Free energy of the six-state clock ferromagnet on the edge-decorated honeycomb lattice

The infinite edge-decorated honeycomb lattice has sites A to E in each cell (x,y). The bonds are A–B, A–C, A–E(0,−1), B–D(−1,0), C–D, D–E and their translates, where a bare letter means cell 0. Each site has an angle θ of 0 to 5 times 60°, and cᵢⱼ = 2cos(θᵢ − θⱼ). The Boltzmann weight has a factor (3/2)^cᵢⱼ for each bond. Z sums these weights on a box of N sites with free boundaries. Bound p = lim (ln Z)/N, which is −βf per site.

Bounds are rounded outwards (lower ones down, upper ones up), and the gaps between them come from the printed numbers.

The best product state found is uniform. Its mean log weight is zero, so its entropy gives p ≥ 1.7917 (Gibbs–Bogoliubov).

Order the sites by y, then x, then letter, and write the weight as a product of one factor W per site, which depends on that site and on a few earlier ones, its shield. Summing over the last site turns its W into a number R(shield), and so on backwards, so each site multiplies Z by between min R and max R. Moving a positive factor from some sites in one W to their translates in another leaves p unchanged, and can make R more even. Each site is numbered 0, and its shield 1, 2, … is the first k of its list, but always includes those before the semicolon, with which it interacts.
A: E(0,−1); D(−1,0), E(1,−1), E(−1,0), E(2,−1)
B: A, D(−1,0);
C: A; E(1,−1), E(−1,0), E(2,−1), E(−2,0)
D: C; E(1,−1), E(−1,0), E(2,−1), E(−2,0)
E: D; E(−1,0), E(2,−1), E(1,−1), E(−2,0)
Shield states are listed up to rotations and reflections of all the spins together.

With nothing moved, only the sites that interact with site 0 matter.
A: W = (3/2)^c₀₁, and R = 9/4 + 2×3/2 + 2×2/3 + 4/9 = 253/36 always.
B: W = (3/2)^(c₀₁ + c₀₂), so R(00) = 5.063 + 2×2.250 + 2×0.444 + 0.198 ≈ 10.65, R(01) = 2×3.3750 + 2 + 2×0.2963 ≈ 9.343, R(02) = 2×1.500 + 2.250 + 2×0.667 + 0.444 = 7.028, R(03) = 6 = 6.000.
C: W = (3/2)^c₀₁, and R = 9/4 + 2×3/2 + 2×2/3 + 4/9 = 253/36 always.
D: W = (3/2)^c₀₁, and R = 9/4 + 2×3/2 + 2×2/3 + 4/9 = 253/36 always.
E: W = (3/2)^c₀₁, and R = 9/4 + 2×3/2 + 2×2/3 + 4/9 = 253/36 always.
Hence, rounding outwards, 253/36 × 6.000 × 253/36 × 253/36 × 253/36 ≤ e^(5p) ≤ 253/36 × 10.65 × 253/36 × 253/36 × 253/36, and 1.918 ≤ p ≤ 2.034.

At k = 2, move factors from 1,2 of A to 2,0 of D; 1,2 of B to 0,2 of A and 1,2 of D to 0,2 of C.
A: W = (3/2)^c₀₁ · (55/58)^c₁₂ · (15/13)^c₀₂, so R(00) = 2.69369 + 2×1.55635 + 2×0.51955 + 0.30019 ≈ 7.1457, R(01) = 2.4619 + 1.8937 + 0.7294 + 0.3653 + 0.4748 + 1.2328 = 7.1579, R(02) = 2.05636 + 1.82517 + 0.93599 + 0.54079 + 0.60929 + 1.18812 ≈ 7.1557, R(03) = 1.87939 + 2×1.44569 + 2×0.85544 + 0.65803 ≈ 7.1397.
B: W = (3/2)^(c₀₁ + c₀₂) · (13/15)^c₁₂, so R(00) = 3.8025 + 2×1.6900 + 2×0.3338 + 0.1484 = 7.9985, R(01) = 2×2.92500 + 2×0.86667 + 2×0.25679 ≈ 8.0969, R(02) = 2×1.7308 + 2.5962 + 2×0.7692 + 0.5128 = 8.1090, R(03) = 6×1.33136 ≈ 7.9882.
C: W = (3/2)^c₀₁ · (50/49)^c₀₂, so R(00) = 2.34277 + 2×1.53061 + 2×0.65333 + 0.42684 ≈ 7.1375, R(01) = 2.2959 + 1.5618 + 0.6803 + 0.4356 + 0.6403 + 1.4700 = 7.0839, R(02) = 2.2050 + 1.5306 + 0.6942 + 0.4535 + 0.6533 + 1.4406 = 6.9772, R(03) = 2.16090 + 2×1.47000 + 2×0.68027 + 0.46277 ≈ 6.9242.
D: W = (3/2)^c₀₁ · (58/55)^c₀₂ · (49/50)^c₁₂, so R(00) = 2.4031 + 2×1.5192 + 2×0.6071 + 0.3838 = 7.0395, R(01) = 2.3253 + 1.6347 + 0.6890 + 0.4130 + 0.5875 + 1.3940 = 7.0435, R(02) = 2.17716 + 1.61410 + 0.75651 + 0.47825 + 0.64509 + 1.37637 ≈ 7.0475, R(03) = 2.1067 + 2×1.4811 + 2×0.7320 + 0.5146 = 7.0475.
E: W = (3/2)^c₀₁, and R = 9/4 + 2×3/2 + 2×2/3 + 4/9 = 253/36 always.
Hence, rounding outwards, 7.1396 × 7.9881 × 6.9242 × 7.0395 × 253/36 ≤ e^(5p) ≤ 7.1580 × 8.1090 × 7.1376 × 7.0475 × 253/36, and 1.9760 ≤ p ≤ 1.9859.

Next, arbitrary moved factors are optimized for each side separately, the lower one by a local search. The upper bound is then the Markov entropy decomposition, which replaces the entropy per site by that of a site given its shield. Gaps are relative to Δ = p − 1.7918, the gain over uniformly random states, which is 0.190 at the midpoint of the best bounds.
k | shield states | p ≥ | p ≤ | gap/Δ | time
1 | 8 | 1.918 | 2.033 | 61% | 0.07 s
2 | 20 | 1.9784 | 1.9845 | 3.2% | 0.09 s
3 | 84 | 1.98108 | 1.98191 | 0.44% | 0.1 s
4 | 452 | 1.98144 | 1.98155 | 0.058% | 0.3 s
5 | 2,628 | 1.981488 | 1.981504 | 0.0084% | 8 s

The Bethe approximation, 1.981493, is not excluded by the bounds. At k = 4, the upper bound is 2.034 with nothing moved, no better with one-site factors, 1.98157 with pairs and 1.98155 with triples, as with all factors.

The local distribution that attains the k = 5 upper bound has, uncertified, ⟨cᵢⱼ⟩ = 0.751, against 0 in the product state. With the weight (3/2)^(cᵢⱼ) changed to w^(cᵢⱼ), w = 100/67 gives p ≤ 1.977032 and w = 603/400 gives p ≤ 1.986023. As p is convex in ln w, with slope (6/5)⟨cᵢⱼ⟩, chords to p ≥ 1.981488 prove 0.744 ≤ ⟨cᵢⱼ⟩ ≤ 0.758, averaged over bonds. For the entropy s = p − (6/5)⟨cᵢⱼ⟩ ln(3/2) that means 1.6126 ≤ s ≤ 1.6196, out of ln 6 = 1.792.